The order of the low levels of He₃H⁵⁺ (line with spacings R, 2R and R, R = 1.25 bohr)

Two electrons move in the continuum around fixed nuclei: He(1), He(2), He(3) and H lie on a line in that order, with spacings R, 2R and R, where R = 1.25. In atomic units Ĥ = h₁ + h₂ + 1/r₁₂, with h = −∇²/2 − 2/r_He(1) − 2/r_He(2) − 2/r_He(3) − 1/r_H. Energies omit the nuclear repulsion, 2/1.25 + 4/1.25 + 4/2.5 + 2/3.75 + 4/3.75 + 2/5 = 8.4. The point group is C∞v, of whose rotations about the z axis only multiples of 45° are used to sort the states. Levels are numbered 1¹Σ⁺, 2¹Σ⁺, … in each sector. How much of their order can be proved?

Bounds are rounded outwards (lower ones down, upper ones up). Gaps come from the printed numbers.

The states of h below −1.41 are counted by the eigenvalues above 1 of its Birman–Schwinger kernel. Expanding that in 1540 Sturmians, with a bound on the rest, shows that eigenvalue number 19 is at most 0.971, so there are only 18: 8×σ + 4×π + δ. Gaussian orbitals |i⟩ approximate those, and 5×σ + 3×π more allow for correlation. Bounds on their residuals prove h ≥ Σ eᵢ|i⟩⟨i| − 1.41(1 − P), where P projects on all 29. These are the main ones used below, with their radius about the centre of charge, their mean inverse distance from each kind of centre (which shows where they sit) and their e:

orbital | √⟨r²⟩ | ⟨1/r_He(1)⟩ | ⟨1/r_He(2)⟩ | ⟨1/r_He(3)⟩ | ⟨1/r_H⟩ | e
1σ | 1.60 | 1.32 | 1.70 | 0.35 | 0.24 | −4.888
2σ | 1.84 | 0.30 | 0.41 | 1.97 | 0.82 | −4.140
3σ | 1.93 | 1.57 | 1.26 | 0.40 | 0.26 | −3.677
4σ | 2.32 | 0.37 | 0.58 | 0.72 | 0.90 | −2.531

Without repulsion a configuration has its bare energy, the sum of its e. A state with an electron outside P is only known to lie above −4.888 − 1.41 = −6.298, a ceiling on every bound from these orbitals. Bazley's projection restores part of the repulsion: by Cauchy–Schwarz, 1/r₁₂ is at least the operator that is (Q r₁₂ Q)⁻¹ on a set Q of configurations and 0 elsewhere, so that replacement lowers every level. Here Q holds all 841 products, and the true Ĥ in the same space gives upper bounds (13 s). Each gap is relative to the level's distance below the one-electron ion at −4.885.

level | leading configuration (uncertified) | its bare energy | lower | upper | gap
1¹Σ⁺ | (1σ)² 56% | −4.888 − 4.888 = −9.776 | −8.782 | −8.741 | 1.1%
1³Σ⁺ | 1σ 2σ 99% | −4.888 − 4.140 = −9.028 | −8.688 | −8.681 | 0.18%
2¹Σ⁺ | 1σ 2σ 57% | −4.888 − 4.140 = −9.028 | −8.651 | −8.622 | 0.78%
2³Σ⁺ | 1σ 3σ 98% | −4.888 − 3.677 = −8.565 | −7.894 | −7.876 | 0.60%
3¹Σ⁺ | 2σ 3σ 71% | −4.140 − 3.677 = −7.817 | −7.547 | −7.521 | 0.99%
3³Σ⁺ | 2σ 3σ 98% | −4.140 − 3.677 = −7.817 | −7.482 | −7.474 | 0.31%
4¹Σ⁺ | 1σ 3σ 77% | −4.888 − 3.677 = −8.565 | −7.473 | −7.396 | 3.1%
5¹Σ⁺ | (2σ)² 75% | −4.140 − 4.140 = −8.280 | −7.165 | −7.079 | 3.9%
4³Σ⁺ | 1σ 4σ 90% | −4.888 − 2.531 = −7.419 | −7.060 | −7.051 | 0.42%

The same calculation puts every other level at −7.020 or above, so exactly 5·1 + 4·3 = 17 states lie lower, counting each level's spin and spatial degeneracy. The proved order is 1¹Σ⁺ < 1³Σ⁺ < 2¹Σ⁺ < 2³Σ⁺ < 3¹Σ⁺ < 3³Σ⁺ < 4¹Σ⁺ < 5¹Σ⁺ < 4³Σ⁺. Repulsion puts 3³Σ⁺ below 4¹Σ⁺, although 2σ 3σ starts 0.748 above 1σ 3σ.

Separate Temple–Lehmann bounds with correlated Gaussians narrow 1¹Σ⁺ to [−8.74785, −8.74448] and 1³Σ⁺ to [−8.682173, −8.682023].

Where one configuration makes up at least half of both a triplet and a singlet of the same symmetry, the best of these enclosures test Hund's rule. The means are those of the pure configuration in each spin:

configuration | levels | ⟨r₁₂⟩ | ⟨1/r₁₂⟩ | singlet − triplet | lower level
1σ 2σ | 1³Σ⁺, 2¹Σ⁺ | 3.09, 3.04 | 0.352, 0.376 | [0.031023, 0.060173] | triplet
1σ 3σ | 2³Σ⁺, 4¹Σ⁺ | 1.65, 1.11 | 0.703, 1.30 | [0.403, 0.498] | triplet
2σ 3σ | 3³Σ⁺, 3¹Σ⁺ | 3.33, 3.11 | 0.341, 0.430 | [−0.073, −0.039] | singlet